Closed-form bounds for Schlenk's hydrocarbon in the Hubbard model

The molecule is C₃₂H₂₄, with the SMILES c1ccc([C](c2ccccc2)c2cccc([C](c3ccccc3)c3ccccc3)c2)cc1. Its 32 carbons, numbered in that order, have one π orbital each, and the 36 bonds are 1–2–…–11, 12–13–…–23, 24–25–26–27–28–29, 31–32, 1–32, 4–31, 5–12, 6–11, 12–30, 16–30, 17–24, 18–23 and 24–29. The Hamiltonian is H = −t Σ hᵢⱼ + U Σ nᵢ↑nᵢ↓, where hᵢⱼ = Σσ (c†ᵢσ cⱼσ + h.c.) hops along a bond. Here t = 1 and U = 3, so energies are in units of t.

We bracket E₀, the lowest energy of this finite lattice model with 32 π electrons, from the bond graph and its spectrum. Working figures are rounded, while bounds come from interval arithmetic.

Bounds are rounded outwards (lower ones down, upper ones up), and working figures to the nearest. Gaps and percentages come from the printed bounds.

The graph is bipartite, with the 17 atoms 1, 3, 5, 7, 9, 11, 13, 15, 17, 19, 21, 23, 25, 27, 29, 30 and 31 on one sublattice and 15 on the other, so by Lieb's theorem the ground state has spin 1. Its adjacency matrix A has two zero eigenvalues, and the others are ±x, where y = x² solves y¹⁵ − 36y¹⁴ + 582y¹³ − … − 10752 = 0. So x = 2.4495, 2.3268, 2 (three times), 1.6080, 1.4142 and 1 (eight times). Dropping the repulsion gives E₀ ≥ −2Σx ≥ −43.598.

Langer and Mattis's bound splits H − 24 by spin, into two copies of Tσ + 0.75Σsᵢ(nᵢσ − ½), where Tσ is one spin's hopping and sᵢ = 2nᵢ,−σ − 1 = ±1 is conserved. With s the diagonal matrix of those signs, each is at least −½tr√(A² + 0.5625 − 0.75(As + sA)). Changing sign on one sublattice reverses only the last term, so by concavity it can be dropped:
E₀ ≥ 24 − tr√(A² + 0.5625) ≈ 24 − 2(2.5617 + 2.4447 + 3×2.1360 + 1.7743 + 1.6008 + 8×1.2500) − 2×0.75 = −27.0790, and the certified bound is E₀ ≥ −27.080.

Counting closed walks avoids the eigenvalues. From tr A² = 72, Jensen's inequality gives E₀ ≥ 24 − 32√(9/4 + 0.5625) ≥ −29.666. The graph has 36 bonds, 48 two-bond paths, 66 three-bond paths, eight three-armed stars and five 6-cycles, so tr A⁴ = 2×36 + 4×48 = 264 and tr A⁶ = 2×36 + 12×48 + 6×66 + 12×8 + 12×5 = 1200. The Gauss rule with these moments of y = x² has nodes at the roots of 17y² − 101y + 87, 1.0453 and 4.8959, with weights 21.9884 and 10.0116. It can only overestimate √(y + 0.5625), whose fourth derivative is negative, so E₀ ≥ −27.272, which recovers 93% of the 2.586 that Jensen lost.

For upper bounds, let the two spins fill the negative levels of −A with opposite staggered potentials ±Δ. At Δ = 0.8, with ω = √(x² + Δ²), each eigenvalue ±x contributes −x²/ω to the hopping energy and Δ/ω to the total staggered moment.

x | eigenvalues | ω | x²/ω | Δ/ω
2.4495 | 2 | 2.5768 | 2.3285 | 0.3105
2.3268 | 2 | 2.4605 | 2.2004 | 0.3251
2.0000 | 6 | 2.1541 | 1.8569 | 0.3714
1.6080 | 2 | 1.7960 | 1.4397 | 0.4454
1.4142 | 2 | 1.6248 | 1.2309 | 0.4924
1.0000 | 16 | 1.2806 | 0.7809 | 0.6247
0.0000 | 2 | 0.8000 | 0.0000 | 1.0000

The hopping energy is −38.0348, and the moment per atom is m = 0.54283. Each atom's double occupancy is (1 − mᵢ²)/4, and uneven moments only lower the total, so this spin-density wave's repulsion is at most 24(1 − m²) ≈ 16.9281, and E₀ ≤ −21.106. A self-consistent unrestricted determinant reaches −21.144, with |n↑ − n↓| = 0.61 (30), 0.60 (13, 15), 0.58 (3, 7, 11, 19, 23, 25, 29, 31), 0.57 (1, 9, 14, 21, 27), 0.56 (2, 5, 8, 10, 17, 20, 22, 26, 28, 32), 0.48 (12, 16) and 0.47 (4, 6, 18, 24) on the atoms in brackets.

A product of singlets puts the six-electron ground state on the hexagons {1, 2, 3, 4, 31, 32}, {6, 7, 8, 9, 10, 11}, {12, 13, 14, 15, 16, 30}, {18, 19, 20, 21, 22, 23} and {24, 25, 26, 27, 28, 29} (at most −4.4333 each), and leaves one electron on each of atoms 5 and 17. The other six bonds average to zero, so E₀ ≤ −22.166.

With the product of singlets, −27.080 ≤ E₀ ≤ −22.166, a gap of 22% of that state's binding energy from separate atoms. Redoing the closed-form constructions at other U gives:

U | E₀ ≥ | ≤ spin-density wave | ≤ product of singlets | gap to the best of these
0.5 | −40.029 | −39.612 | −36.375 | 1.1%
1 | −36.818 | −35.646 | −33.005 | 3.3%
2 | −31.386 | −27.820 | −27.046 | 13%
4 | −23.652 | −16.647 | −18.343 | 29%
8 | −15.241 | −8.809 | −10.240 | 49%
16 | −8.546 | −4.475 | −5.301 | 61%